Quantum free energy of scalar vibrations on a three-dimensional net with coordination 5 and 6 at T = 1/2

The infinite net has sites A, B, C and D in each cell (r₁,r₂,r₃). The bonds are A–B, A–B(0,−1,0), A–C, A–C(1,0,0), A–C(0,0,−1), A–D(0,0,−1), B–C(1,0,0), B–D, B–D(1,0,−1), C–D, C–D(0,−1,0) and their translates, where a bare letter means cell 0. Each site has one displacement u, with mass 1 and a pinning energy (1/2)u². Bonds have energy ½κ(u − u′)², with κ = 1 on every bond. With ħ and Boltzmann's constant 1, bound W, the excess of the quantum over the classical free energy per mode.

Bounds are rounded outwards (lower ones down, upper ones up), and the gaps between them come from the printed numbers.

W is the mean of g = T ln(sinh y/y), y = √x, over the eigenvalues x = ω² of D, the matrix of force constants. As a sum of T ln(1 + x/ν²) over Matsubara frequencies ν, g(x) has derivatives of alternating sign. The absolute entries of D map the site weights (3, 2, 3, 2) to (36, 25, 36, 25), at most 25/2 times as much, so x ≤ 25/2, and pinning gives x ≥ 1.

Summing the squares in a row of Dᵏ gives the diagonal of D²ᵏ.
At A and C, D²: 7² + 6×1² = 55; D⁴: 55² + 14² + 3×13² + 2×12² + 3×2² + 17×1² = 4045; D⁶: 462² + 161² + 3×138² + 2×118² + 39² + 2×37² + 7×19² + 8×18² + 2×17² + 5² + 2×3² + 22×2² + 19×1² = 334451.
At B and D, D²: 6² + 5×1² = 41; D⁴: 41² + 13² + 4×12² + 3×2² + 15×1² = 2453; D⁶: 307² + 138² + 119² + 3×118² + 39² + 2×37² + 19² + 10×18² + 2×17² + 2×16² + 6×3² + 18×2² + 19×1² = 178321.

For k = 0, 1, …, the moments mₖ = ⟨xᵏ⟩ begin 1, 13/2, 48, 769/2, 3249, 56963/2, 256386, 4708899/2. The means of (25/2 − x)xᵏ begin 6, 133/4, 431/2, 6229/4, 12131, 398531/4. Those of (x − 1)xᵏ begin 11/2, 83/2, 673/2, 5729/2, 50465/2, 455809/2, and with both factors 109/4, 729/4, 5367/4, 42295/4.

A Gauss, Radau or Lobatto rule replaces the spectrum by a few weighted nodes with the same moments up to order K, fixing none, one or both ends of x's range as nodes. The others are the roots of a polynomial that is orthogonal under the weight which vanishes at those ends. The rule integrates a Hermite interpolant of g, whose remainder has one sign, so rules with a node at 1 give lower bounds and the others upper bounds.
K = 1: Lobatto gives (12/23) g(1) + (11/23) g(25/2) ≈ 0.0421 + 0.3775, so W ≥ 0.419.
   Gauss gives g(13/2), so W ≤ 0.458.
K = 2: Radau gives (23/144) g(1) + (121/144) g(83/11) ≈ 0.01289 + 0.43659, so W ≥ 0.4494.
   Radau gives (144/167) g(133/24) + (23/167) g(25/2) ≈ 0.3431 + 0.1087, so W ≤ 0.4518.
K = 3: Lobatto gives 0.10515 g(1) + 0.824292 g(729/109) + 0.0705535 g(25/2) ≈ 0.008488 + 0.386236 + 0.055690, so W ≥ 0.45041.
   Gauss, from the roots of 23x² − 290x + 781, gives 0.459339 g(3.89846) + 0.5406612 g(8.710232) ≈ 0.1335643 + 0.3171459, so W ≤ 0.45072.
K = 4: Radau, from the roots of 257x² − 3580x + 11289, gives (355/7966) g(1) + 0.5242225 g(4.82375) + 0.4312131 g(9.10621) ≈ 0.003597 + 0.184509 + 0.262529, so W ≥ 0.450635.
   Radau, from the roots of 2999x² − 34850x + 85413, gives 0.3728297 g(3.512718) + 0.6031801 g(8.107822) + 0.0239902 g(25/2) ≈ 0.0986221 + 0.3331041 + 0.0189363, so W ≤ 0.450663.

Gaps are relative to the last row's midpoint, W ≈ 0.451.
K | W ≥ | W ≤ | gap/W
5 | 0.4506451 | 0.4506492 | 0.00091%
6 | 0.45064795 | 0.45064840 | 0.00010%
These rules and 16 exact moments took 0.1 s. The Wigner–Kirkwood series begins 13/24 − 2/15 + 769/11340 − 361/8400 ≈ 0.4332. At K = 6, knowing only x ≤ 25 gives W ≤ 0.45064867, and having no ceiling W ≤ 0.45064915, which multiply the gap by 1.6 and 2.7. A floor of 0 in place of 1 gives W ≥ 0.45064782, which multiplies it by 1.3.

Doubling the mass of every D changes the moments to 1, 23/4, 40, 1235/4, 20235/8, …, and K = 6 then gives 0.40242248 ≤ W′ ≤ 0.40242308. The reduced isotopic partition-function ratio r per D has ln r = 4(W − W′)/T, so 0.3857989 ≤ ln r ≤ 0.3858074, where Bigeleisen and Mayer's first-order formula gives 0.500.